Saturation field of competing exchange on an eight-coordinated trigonal net, J = (−1, 0.8)

Spins 1/2 sit on an infinite eight-coordinated trigonal net. Its 3D cell has three sites (A1 to A3), and A2(0,−1,1) is A2 shifted by (0,−1,1) cells. Each cell's twelve bonds form two symmetry classes:
class 1, J₁ = −1: A1–A2, A1–A2(0,−1,1), A1–A3, A1–A3(−1,−1,0), A2–A3(−1,0,0), A2–A3(0,0,−1) (making a connected net)
class 2, J₂ = 0.8: A1–A1(1,0,0), A1–A1(0,0,1), A2–A2(1,0,0), A2–A2(0,1,0), A3–A3(0,1,0), A3–A3(0,0,1) (making sheets)
H = Σ J Sᵢ·Sⱼ − h Σ Sᶻᵢ counts each bond once, with ħ = 1. Bound h*, the least h at which the fully polarized state is a ground state.

Bounds are rounded outwards (lower ones down, upper ones up), and a tiny safety margin can shift even round values. Gaps and percentages come from the printed bounds.

Let p₁, p₂ average the singlet projector Π = 1/4 − S·S by class, and n average ν = 1/2 − Sᶻ. A cell's energy exceeds the polarized state's by 6p₁ − 4.8 p₂ + 3hn. Since 0 ≤ Πᵢⱼ ≤ νᵢ + νⱼ, and the antiferromagnetic couplings sum to 3.2 at A1, h* ≤ 3.2.

Give a magnon, or one flipped spin, the amplitudes u = 1, 0, 1 on A1, A2, A3, changing sign with each step along the first, second or third axis. A bond's Π is then (Δu)²/2, and by class Σ(Δu)² is 4 × 1² = 4 and 4 × 2² = 16. So h* ≥ (−4 + 0.8 × 16)/(2 × 2) = 11/5 = 2.2.

Each of these optimized states lies below the polarized one for h under its entry, by interval arithmetic.
state | h* ≥
six unentangled spins, repeated by (1,1,0) (1,0,−1) (0,1,−1), with n = 0.07 | 2.056
one 12-site and one 6-site cluster, repeated by (1,1,−2) (1,0,1) (0,2,0), with n = 0.08 | 2.058
one 16-site and one 8-site cluster joined by six 4-site gates, repeated by (2,0,0) (0,2,0) (0,0,2), with n = 0.10 | 2.062
A search for compact bound states of two, three or four magnons found none that beats one magnon.

Spread the coefficients of 6p₁ − 4.8 p₂ + 3hn over a cluster to make an operator W, perhaps with added terms whose weights cancel over equivalent places. If W ≥ 0, then summing its symmetry copies shows that no state lies below the polarized one, so h* ≤ h. Here are six of 50 clusters tried with tuned weights, each the best trade-off of bound and simplicity in its size range, except V, picked as a weaker contrast:
I, a square with two of its 22 neighbours: A1, A2, A2(1,0,0), A3, A3(0,0,−1), A1(1,0,0)
II, a square with four of its 22 neighbours: A1, A2, A2(1,0,0), A3, A3(0,0,−1), A1(1,0,0), A3(0,−1,0), A1(0,0,−1)
III, a square with six of its 22 neighbours: A1, A2, A2(1,0,0), A3, A3(0,0,−1), A1(1,0,0), A3(0,−1,0), A1(0,0,−1), A2(0,−1,0), A1(1,1,−1)
IV, a class-2 square with eight of its 24 neighbours: A1, A1(1,0,0), A1(1,0,1), A1(0,0,1), A3, A2(1,0,1), A2(0,−1,1), A3(0,−1,1), A2(0,0,1), A3(0,−1,0), A3(0,0,1), A2(1,−1,1)
V, a square with eight of its 22 neighbours: A1, A2, A2(0,−1,0), A1(0,0,−1), A1(−1,0,0), A2(1,0,0), A1(1,0,−1), A2(−1,−1,0), A1(1,0,0), A2(−1,0,0), A1(−1,0,−1), A2(1,−1,0)
VI, a class-2 square with eight of its 24 neighbours and two further sites: A1, A1(1,0,0), A1(1,0,1), A1(0,0,1), A3, A2(1,0,1), A2(0,−1,1), A3(0,−1,1), A1(1,1,0), A1(0,−1,1), A2(0,0,1), A3(0,−1,0), A3(0,0,1), A2(1,−1,1)
The table has the best h at which a search by Newton's method certified each, to 0.001, with the number of free weights in brackets.
cluster | sites | equal weights | tuned weights | added pair terms | added three-site terms | gap relative to 2.200 | seconds
I | 6 | 2.646 | 2.468 (11) | 2.468 (29) | 2.468 (69) | 12% | 0.6
II | 8 | 2.975 | 2.353 (17) | 2.321 (57) | not run | 5.5% | 1
III | 10 | 3.268 | 2.313 (11) | 2.288 (39) | not run | 4.0% | 3
IV | 12 | 2.274 | 2.274 (1) | 2.264 (3) | not run | 2.9% | 4
V | 12 | 3.429 | 3.201 (6) | 3.201 (20) | not run | 46% | 6
VI | 14 | 2.781 | 2.244 (9) | 2.230 (39) | not run | 1.4% | 29

At h = 2.25, number the sites of VI from 1 to 14 and share out these weights evenly:
Π, class 1, total 6: 1.3 over 1–5, 1–7, 3–6, 3–8; 1.69 over 2–12, 2–14, 4–11, 4–13; 0.83 over 5–9, 6–9, 7–10, 8–10; 2.18 over 5–11, 6–13, 7–12, 8–14
Π, class 2, total −4.8: −1.29 over 1–2, 1–4, 2–3, 3–4; −1.84 over 5–12, 6–14, 7–11, 8–13; −1.67 over 5–13, 6–11, 7–14, 8–12
ν, total 6.75: 0.88 over 1, 3; 0.84 over 2, 4; 2.59 over 5, 6, 7, 8; −0.18 over 9, 10; 2.62 over 11, 12, 13, 14
With 1 to 6 flipped spins, W's lowest levels are 0.0051, 0.0058, 0.0044, 0.0029, 0.030, 0.26, and no other sector of flipped spins goes below the least of them. Interval Cholesky factorization proves W ≥ 0.0029 outside the polarized state, where it vanishes, so h* ≤ 2.25. The table's 2.244 comes from a separate certificate at that h, with the weights tuned to seven decimals.

The best upper bound is the table's entry for VI with added pair terms, whose certificate isn't printed. So 2.200 ≤ h* ≤ 2.230. Cluster VI closes 97% of the distance from 3.2 to 2.200. No state tried beats the single magnon's 2.200, but the bounds leave room for one.